An acceptor in a spherical valence band

The Luttinger parameters are γ₁ = 1 and γ₂ = γ₃ = 0.3. With spin-3/2 matrices J, in effective atomic units, H = 0.875p² − 0.3(p·J)² − 1/r. Enclose E, the second level with total angular momentum F = 3/2 and odd parity, in the 3D continuum.

Bounds are rounded outwards (lower ones down, upper ones up), and each ε up to which W ≥ 0 is proved is rounded down. Gaps and percentages come from the printed numbers.

The bands' inverse masses are 0.4 and 1.6. The kinetic energy is ½p·Gp for a 12×12 matrix G, whose symmetric choice has eigenvalues −0.2 (×4), 1.3 (×6) and 2.5 (×2). The momenta commute, so 0.6iε_abc J_c can be added to G_ab for free, which makes them 0.4 (×10) and 4 (×2).

The kinetic energy is at least 0.2p², and the sector's second Coulomb level has n = 3, so E ≥ −1/(2·0.4·3²) ≥ −0.1389.

To prove E ≥ ε, show that H − ε has at most one negative eigenvalue. For a share t of the kinetic energy, write H − ε = [t(p² + λ²)/2 − 1/r] + W. The bracket is diagonal in the Sturmians, which are Coulomb functions with the common exponent λ and ⟨1/r⟩ = 1. Its entries are tλn − 1, with n = radial nodes + ℓ + 1, so only the first few are negative. W is a sum of squares ‖Xψ‖². Projecting each Xψ on a few Sturmians can only lower it, and leaves a finite matrix (Bazley–Fox).

Take t = 0.39, λ = 0.83 and ε = −0.1344, so that W = ½p·(G − 0.39)p + 0.0000645. Drop the last term, which is positive. Let c₁ to c₈ be ψ's coefficients on (nℓ) = 2p, 3p, 4p, 4f, 5p, 5f, 6p, 6f. The bracket is nonnegative on all others, and on these it gives
  −0.3526c₁² − 0.0289c₂² + 0.2948c₃² + 0.2948c₄² + 0.6185c₅² + 0.6185c₆² + 0.9422c₇² + 0.9422c₈².
Projected on n ≤ 5, the term in p·(G − t)p adds
  0.1060(c₁ + 0.4557c₂ − 0.1120c₃ + 3.890c₄ − 0.1980c₅ + 1.719c₆ − 0.1048c₇ + 0.7293c₈)²
  + 0.1229(c₂ + 0.4482c₃ − 0.2708c₄ − 0.4344c₅ + 3.772c₆ − 0.2299c₇ + 1.600c₈)²
  + 0.1147(c₃ − (12√21/91)c₄ + (2√2/99)c₅ − 0.02590c₆ − 0.5129c₇ + (60√21/77)c₈)²
  + 0.1536(c₄ + 0.3339c₆ − 0.009266c₈)²
  + 0.007629(c₅ − (18√21/91)c₆ + (2√7/7)c₇ − (27√42/91)c₈)²
  + 0.1642(c₆ + (√2/3)c₈)²
  + 0.002075(c₇)²
  + 0.1269(c₈)².
The sum has the diagonal −0.247, 0.116, 0.436, 2.10, 0.654, 2.87, 0.986, 2.97. Eliminating c₈ down to c₁ gives the pivots 2.97, 0.961, 2.56, 0.633, 1.94, 0.344, 0.0095, −0.334. With only one negative pivot, E ≥ −0.1344.

Now every square is projected on n ≤ N + 1. The upper bound is Rayleigh–Ritz's on n ≤ N, with its own λ, and both are checked in interval arithmetic.
N | functions | λ | t | lower | upper | gap/binding | seconds, given λ
3 | 2 | 0.8 | 0.398 | −0.1322 | −0.106 | 0.20 | 0.1
4 | 4 | 0.8 | 0.398 | −0.1317 | −0.113 | 0.14 | 0.1
6 | 8 | 0.8 | 0.398 | −0.13095 | −0.1293 | 0.013 | 0.1
8 | 12 | 0.8 | 0.398 | −0.130824 | −0.13060 | 0.0017 | 0.1
11 | 18 | 0.8 | 0.398 | −0.130782 | −0.1307555 | 2.0e-4 | 0.1
15 | 26 | 0.8 | 0.398 | −0.1307699 | −0.1307636 | 4.8e-5 | 0.1
21 | 38 | 0.8 | 0.398 | −0.1307665 | −0.13076533 | 8.9e-6 | 0.1
29 | 54 | 0.8 | 0.398 | −0.13076569 | −0.130765448 | 1.9e-6 | 0.2
41 | 78 | 0.8 | 0.398 | −0.130765503 | −0.130765456 | 3.6e-7 | 0.3
The binding energy obeys 0.130765456 ≤ −E ≤ 0.130765503, and relative gaps use its lower end. The earlier lower bounds fall short of the best upper one by 6.2% (heaviest mass) and 2.8% (the worked projection).

At N = 15 and λ = 0.8, a small t leaves more Sturmians with tλn < 1, and a large t makes W ≥ 0 fail sooner:
t | 1/(tλ) | W ≥ 0 is proved up to ε = | lower
0.04 | 31.3 | −0.0128 | none found
0.1 | 12.5 | −0.0320 | −0.13089
0.2 | 6.25 | −0.0640 | −0.130822
0.39 | 3.21 | −0.1248 | −0.1307713
0.398 | 3.14 | −0.1274 | −0.1307699

The best Ritz function's moments (uncertified) are ⟨1/r⟩ ≈ 0.262, ⟨r⟩ ≈ 5.32 and ⟨p²⟩ ≈ 0.644. The weights of ℓ = 1 and 3 are 0.9588 and 0.0412.

Other levels, bounded the same way:
sector | level | lower | upper | level − E ≥ | ≤
F = 3/2, even | 1 | −0.75149 | −0.75145 | −0.62073 | −0.62068
F = 5/2, odd | 1 | −0.18294 | −0.18291 | −0.05218 | −0.05214
F = 5/2, even | 1 | −0.12670 | −0.12669 | 0.00406 | 0.00408
F = 3/2, odd | 1 | −0.29003 | −0.29000 | −0.15927 | −0.15923

Varying a factor on γ₂ and γ₃:
factor | binding at least | at most
0.3 | 0.06596 | 0.06598
0.6 | 0.08310 | 0.08311
0.9 | 0.11414 | 0.11415
1 | 0.13076 | 0.13077